Choosing moments to bound the energy of a C₂₂H₁₆ non-Kekulé diradical with four hexagons in the Hubbard model

The molecule is C₂₂H₁₆, with the SMILES [CH2]c1ccc2c([CH]c3ccccc3)c3ccccc3cc2c1. Its 22 carbons, numbered in that order, have one π orbital each, and the 25 bonds are 1–2–…–13, 14–15–…–22, 2–22, 5–21, 6–14, 8–13 and 14–19. The Hamiltonian is H = −t Σ hᵢⱼ + U Σ nᵢ↑nᵢ↓, where hᵢⱼ = Σσ (c†ᵢσ cⱼσ + h.c.) hops along a bond. Here t = 1 and U = 3, so energies are in units of t.

E₀ is the lowest energy of this finite lattice model with 22 π electrons. Which of seven families of constraints raise a lower bound on it most?

Bounds are rounded outwards (lower ones down, upper ones up). Unless stated otherwise, gaps and percentages come from the printed numbers.

The Hückel levels are ±2.491, ±2.125, ±2.054, ±1.662, ±1.477, ±1.229, ±1.100, ±1 (twice), ±0.628 and 0 (twice), so 22 free electrons leave an open shell, with two in the two orbitals at 0, at a total of −29.53. With the interaction, the best determinant found, with Sᶻ = 1, gives E₀ ≤ −14.554, and a matrix-product state of bond dimension 200 gives E₀ ≤ −16.684. Their difference, 2.130, serves as the correlation energy.

A ground state makes the matrix ⟨A†B⟩ positive semidefinite for A, B in any list of operators, and has ⟨A†(Σnᵢ − 22)⟩ = 0, so the least ⟨H⟩ under these conditions is a lower bound. The first list has 1, cᵢσ, nᵢ, nᵢ↑nᵢ↓, cᵢ↑cᵢ↓, the spins Sᵢ and their adjoints. Averaging over spin rotations, particle–hole conjugation and the symmetry (9↔13, 10↔12) leaves 892 unknown moments, and the bound is −29.534, which up to rounding is no better than dropping the interaction. No state has the optimal moments found. They make atom 2 empty, single and double with probabilities p₀ = 0.000, p₁ = 1.000 and p₂ = 0.000, for which Cauchy–Schwarz limits √(⟨h₁₂⟩² + ⟨h₂₃⟩² + ⟨h₂,₂₂⟩²) to √(8p₁)(√p₀ + √p₂) = 0.00, yet they have √(1.296² + 0.970² + 1.091²) = 1.95.

At atom 2 the equations of motion are
  [c₂↑, H] = −c₁↑ − c₃↑ − c₂₂↑ + 3n₂↓c₂↑,
  [n₂↓c₂↑, H] = 3n₂↓c₂↑ − (n₂↓c₁↑ − S⁻₂c₁↓ + c†₁↓c₂↑c₂↓) − (n₂↓c₃↑ − S⁻₂c₃↓ + c†₃↓c₂↑c₂↓) − (n₂↓c₂₂↑ − S⁻₂c₂₂↓ + c†₂₂↓c₂↑c₂↓).
They suggest some of these seven candidates, each taken together with adjoints, spin-rotated images and i ↔ j:
- Hubbard operators: nᵢ↓cᵢ↑ on the 22 atoms
- bond hops: c†ᵢσ cⱼσ′ on the 25 bonds
- spin-dressed electrons: Sᶻᵢcⱼ↑ + S⁻ᵢcⱼ↓ on the 25 bonds
- charge-dressed electrons: nᵢcⱼ↑ on the 25 bonds
- assisted hops: Σσ (nᵢ,−σ − ½)c†ᵢσ cⱼσ on the 25 bonds
- spin-dressed Hubbard operators: Sᶻᵢ(nⱼ↓ − ½)cⱼ↑ + S⁻ᵢ(nⱼ↑ − ½)cⱼ↓ on the 25 bonds
- two-site density matrices: ρ ⪰ 0 on the 25 bonds

Each round tries every candidate left. The table gives the share of the remaining gap that it closes, and the best is kept. A row ends when its family is kept, and too large means over 3500 moments. Nothing tried in round 3 reaches 2%, so we stop there. Figures for sets whose bounds aren't printed use unrounded values.

candidate | round 1 | round 2 | round 3
Hubbard operators | 86%
bond hops | 77% | <0.1% | too large
spin-dressed electrons | 0% | 52%
charge-dressed electrons | 55% | 19% | too large
assisted hops | too large | too large | too large
spin-dressed Hubbard operators | 0% | 21% | too large
two-site density matrices | 28% | 0% | <0.1%

round | added | moments | largest block | seconds for the kept set | E₀ ≥ | gap/correlation energy
1 | Hubbard operators | 1176 | 40 | 0.8 | −18.543 | 87%
2 | spin-dressed electrons | 2421 | 84 | 6.1 | −17.575 | 42%

The spin-dressed electrons work together with the Hubbard operators: they raise the bound by under 0.001 in round 1, but by 0.968 in round 2. Once the Hubbard operators are in, the gain from bond hops falls from 9.910 to under 0.001.

Here are some uncertified moments of the optima found, beside the symmetry-averaged trial state's. Spin correlations are left out where the energy needn't fix them yet.

moment | round 1 | round 2 | trial state
⟨n₁↑n₁↓⟩ | 0.058 | 0.068 | 0.074
⟨n₂↑n₂↓⟩ | 0.144 | 0.145 | 0.160
⟨n₃↑n₃↓⟩ | 0.108 | 0.122 | 0.136
⟨n₄↑n₄↓⟩ | 0.116 | 0.127 | 0.141
⟨n₅↑n₅↓⟩ | 0.127 | 0.144 | 0.159
⟨n₆↑n₆↓⟩ | 0.129 | 0.142 | 0.160
⟨n₇↑n₇↓⟩ | 0.096 | 0.112 | 0.124
⟨h₁₂⟩ | 1.135 | 1.051 | 1.027
⟨h₂₃⟩ | 0.934 | 0.921 | 0.907
⟨h₂,₂₂⟩ | 0.988 | 0.996 | 1.028
⟨h₃₄⟩ | 1.227 | 1.242 | 1.273
⟨h₄₅⟩ | 1.021 | 1.011 | 0.993
⟨h₅₆⟩ | 0.899 | 0.899 | 0.868
⟨h₅,₂₁⟩ | 0.903 | 0.910 | 0.937
⟨S₁·S₂⟩ | – | −0.310 | −0.265
⟨S₂·S₃⟩ | – | −0.249 | −0.174
⟨S₂·S₂₂⟩ | – | −0.276 | −0.229
⟨S₃·S₄⟩ | – | −0.381 | −0.349
⟨S₄·S₅⟩ | – | −0.270 | −0.206
⟨S₅·S₆⟩ | – | −0.230 | −0.151

With the multipliers checked in interval arithmetic, the families kept give −17.575 ≤ E₀ ≤ −16.684.